Ising model on the tetragonal lattice of chains, with J₁, J₂, J₃, J₃′, J₄ and J₅

The infinite tetragonal lattice of chains consists of the integer points (x, y, z), with metric R² = 3x² + 3y² + z². Each site has a spin σ = ±1, and H = Σ J σᵢσⱼ, counting each pair once, with couplings labelled by symmetry class.

class | R² | example | pairs per site
1 | 1 | (0,0,0) to (0,0,1) | 1
2 | 3 | (0,0,0) to (1,0,0) | 2
3 | 4 | (0,0,0) to (1,0,1), Δz = ±1 | 4
3′ | 4 | (0,0,0) to (0,0,2), Δz = ±2 | 1
4 | 6 | (0,0,0) to (1,1,0) | 2
5 | 7 | (0,0,0) to (1,0,2), Δz = ±2 | 4

Bound the ground-state energy per site, E₀, for (J₁, J₂, J₃, J₃′, J₄, J₅) = (10, 7, 4, 10, 11, 2), (−4, −1, 1, 1, −1, 1), (4, −1, −1, 1, 1, 2), (6, −1, 1, 2, −1, 1) and (4, 3, −2, 1, −3, −2).

With spatial averages C = ⟨σᵢσⱼ⟩, the energy per site is E = J₁C₁ + 2J₂C₂ + 4J₃C₃ + J₃′C₃′ + 2J₄C₄ + 4J₅C₅. An inequality that holds in every state of a small cluster can be averaged over all the cluster's symmetry images. That makes it a linear constraint on these moments in any configuration, periodic or not. Below, a, b, c, … are the values on a cluster's sites, in order, and brackets give the classes of their pairs. Each step adds a constraint that the last optimum violates, and minimizes E again. The steps were picked from a wider search, with the final certificate known.

For (10, 7, 4, 10, 11, 2), E = 10C₁ + 14C₂ + 16C₃ + 10C₃′ + 22C₄ + 8C₅. Term by term, E ≥ −80 at the moments (C₁, C₂, C₃, C₃′, C₄, C₅) = (−1, −1, −1, −1, −1, −1).
On the triangle a (1,0,0), b (0,1,0), c (0,0,1) [ac, bc in class 3; ab in 4], ⟨(a+b+c)²⟩ = 3 + 4C₃ + 2C₄ ≥ 1, as the sum is odd, so L₁ = 1 + 2C₃ + C₄ ≥ 0. It was −2 at the last optimum; now linear programming gives E ≥ −64 at (−1, −1, 0, −1, −1, −1).
On the right triangle a (0,0,0), b (1,0,0), c (0,1,0) [ab, ac in 2; bc in 4], (a+b+c)² ≥ 1 gives L₂ = 1 + 2C₂ + C₄ ≥ 0. It was −2; now E ≥ −50 at (−1, 0, 0, −1, −1, −1).
On (0,0,0), (0,0,1), (0,0,2) [ab, bc in 1; ac in 3′], (a+b+c)² ≥ 1 gives L₃ = 1 + 2C₁ + C₃′ ≥ 0. It was −2; now E ≥ −40 at (0, 0, 0, −1, −1, −1).
On (1,0,0), (0,1,0), (0,0,2) [ab in 4; ac, bc in 5], (a+b+c)² ≥ 1 gives L₄ = 1 + C₄ + 2C₅ ≥ 0. It was −2; now E ≥ −32 at (0, 0, 0, −1, −1, 0).
The certificate is E + 32 = 8L₁ + 7L₂ + 5L₃ + 4L₄ + 5(1 + C₃′) + 3(1 + C₄), in which no term is negative. From above, a search of periodic cells suggests σ = −1 only where 2y + z ≡ 0, 1 mod 4 (4-site cell). Per cell 2 of 4, 4 of 8, 8 of 16, 4 of 4, 8 of 8 and 8 of 16 pairs are antiparallel, which matches the optimum, so E₀ = −32.
Relative to the ordering energy (a uniformly random configuration’s energy minus this one’s), 32, the gap went 150%, 100%, 56%, 25%, 0, and dropping one constraint reopens it to 50% (L₁), 44% (L₂), 31% (L₃) or 25% (L₄). For general couplings the multipliers are 2J₃ on L₁, J₂ on L₂, J₁/2 on L₃, 2J₅ on L₄, (2J₃′ − J₁)/2 on (1 + C₃′) and 2J₄ − J₂ − 2J₃ − 2J₅ on (1 + C₄). Varying J₃ alone, the proof holds for 0 ≤ J₃ ≤ 11/2.

For (−4, −1, 1, 1, −1, 1), E = −4C₁ − 2C₂ + 4C₃ + C₃′ − 2C₄ + 4C₅. With L₁ to L₄, E ≥ −17 at (1, 1, −1, −1, 1, −1).
On (0,0,0), (1,0,1), (0,0,2) [ab, bc in 3; ac in 3′], (a+b+c)² ≥ 1 gives L₅ = 1 + 2C₃ + C₃′ ≥ 0. It was −2; now E ≥ −15 at (1, 1, −1, 1, 1, −1).
On (0,0,0), (1,0,0), (0,0,2) [ab in 2; ac in 3′; bc in 5], (b+c−a)² ≥ 1 gives L₆ = 1 − C₂ − C₃′ + C₅ ≥ 0. It was −2; now E ≥ −13 at (1, 1, 0, −1, 1, −1).
On (0,0,0), (0,0,1), (1,0,2) [ab in 1; bc in 3; ac in 5], (a−b+c)² ≥ 1 gives L₇ = 1 − C₁ − C₃ + C₅ ≥ 0. It was −1; now E ≥ −11 at (1, 1, −1/3, −1/3, 1, −1/3).
The certificate is E + 11 = 3L₅ + 2L₆ + 2L₇ + 2(1 − C₁) + 2(1 − C₄). Take σ = −1 only where x + y ≡ 0 mod 2 (2-site cell). Per cell 0 of 2, 4 of 4, 8 of 8, 0 of 2, 0 of 4 and 8 of 8 pairs are antiparallel, and the moments are (1, −1, −1, 1, 1, −1), so E₀ = −11.
Relative to the ordering energy, 11, the gap went 55%, 36%, 18%, 0, and dropping one constraint reopens it to 55% (L₅), 36% (L₆) or 18% (L₇). The simpler choice of σ = +1 everywhere has moments (1, 1, 1, 1, 1, 1), so the certificate's nonzero term is L₅ = 4, and it lies 3·4 = 12 above the lower bound.

For (4, −1, −1, 1, 1, 2), E = 4C₁ − 2C₂ − 4C₃ + C₃′ + 2C₄ + 8C₅. With L₁ to L₇, E ≥ −11 at (−1, −1, 1, 1, 1, −1).
The certificate is E + 11 = 3L₃ + 2L₄ + 2L₆ + 2L₇ + 2(1 − C₃). Take σ = −1 only where x + y + z ≡ 0 mod 2 (2-site cell). Per cell 2 of 2, 4 of 4, 0 of 8, 0 of 2, 0 of 4 and 8 of 8 pairs are antiparallel, which matches the optimum, so E₀ = −11.
Relative to the ordering energy, 11, dropping one constraint reopens the gap to 55% (L₃), 27% (L₄), 36% (L₆) or 18% (L₇). For general couplings the multipliers are J₃′ − 2J₂ on L₃, 2J₄ on L₄, −2J₂ on L₆, 2J₃′ − J₁ − 4J₂ on L₇, J₁ + 4J₂ − 4J₃ − 2J₃′ on (1 − C₃) and J₁ + 6J₂ − 2J₃′ − 4J₄ + 4J₅ on (1 + C₅). Varying J₃ alone, the proof holds for J₃ ≤ −1/2. Above −1/2 the structure is beaten by σ = −1 only where z ≡ 0, 1 mod 4 (4-site cell), with moments (0, 1, 0, −1, 1, −1).

For (6, −1, 1, 2, −1, 1), E = 6C₁ − 2C₂ + 4C₃ + 2C₃′ − 2C₄ + 4C₅. With L₁ to L₇, E ≥ −12 at (−1, −1, −1, 1, 1, −1).
On the sites of L₇, (a+b+c)² ≥ 1 gives L₈ = 1 + C₁ + C₃ + C₅ ≥ 0. It was −2; now E ≥ −10 at (0, 1, 0, −1, 1, −1).
The certificate is E + 10 = (5/2)L₃ + (3/2)L₅ + 2L₆ + L₈ + 2(1 − C₄) + (1 + C₅). Take σ = −1 only where z ≡ 0, 1 mod 4 (4-site cell). Per cell 2 of 4, 0 of 8, 8 of 16, 4 of 4, 0 of 8 and 16 of 16 pairs are antiparallel, which matches the optimum, so E₀ = −10.
Relative to the ordering energy, 10, the gap went 20%, 0, and dropping one constraint reopens it to 20% (L₃) or 20% (L₈). Dropping just L₅ or L₆ costs nothing. As C₃′ = −1 + (1/2)L₃ + (1/2)L₅ − L₈ + (1 + C₅), and C₃′ ≥ −1 always, any configuration within ε of E₀ has −1 ≤ C₃′ ≤ −1 + ε.

For (4, 3, −2, 1, −3, −2), E = 4C₁ + 6C₂ − 8C₃ + C₃′ − 6C₄ − 8C₅. With L₁ to L₈, E ≥ −31 at (−1, −1, 1, 1, 1, 1).
On the sites of L₇, (a+b−c)² ≥ 1 gives L₉ = 1 + C₁ − C₃ − C₅ ≥ 0. It was −2; now E ≥ −25 at (1, −1, 1, −1, 1, 1).
On (0,0,0), (1,0,0), (0,0,1) [ac in 1; ab in 2; bc in 3], (a+b−c)² ≥ 1 gives L₁₀ = 1 − C₁ + C₂ − C₃ ≥ 0. It was −2; now E ≥ −21 at (0, −1, 0, −1, 1, 1).
The certificate is E + 21 = 6L₉ + 2L₁₀ + 4(1 + C₂) + (1 + C₃′) + 6(1 − C₄) + 2(1 − C₅). Take σ = −1 only where 2x + 2y + z ≡ 0, 1 mod 4 (4-site cell). Per cell 2 of 4, 8 of 8, 8 of 16, 4 of 4, 0 of 8 and 0 of 16 pairs are antiparallel, which matches the optimum, so E₀ = −21.
Relative to the ordering energy, 21, the gap went 48%, 19%, 0, and dropping one constraint reopens it to 48% (L₉) or 19% (L₁₀). The simpler choice of σ = −1 only where x + y + z ≡ 0 mod 2 (2-site cell) has moments (−1, −1, 1, 1, 1, −1), so the certificate's nonzero terms are 1 + C₃′ = 2 and 1 − C₅ = 2, and it lies 2 + 2·2 = 6 above the lower bound.

The searches whose results were kept took 0.8 s.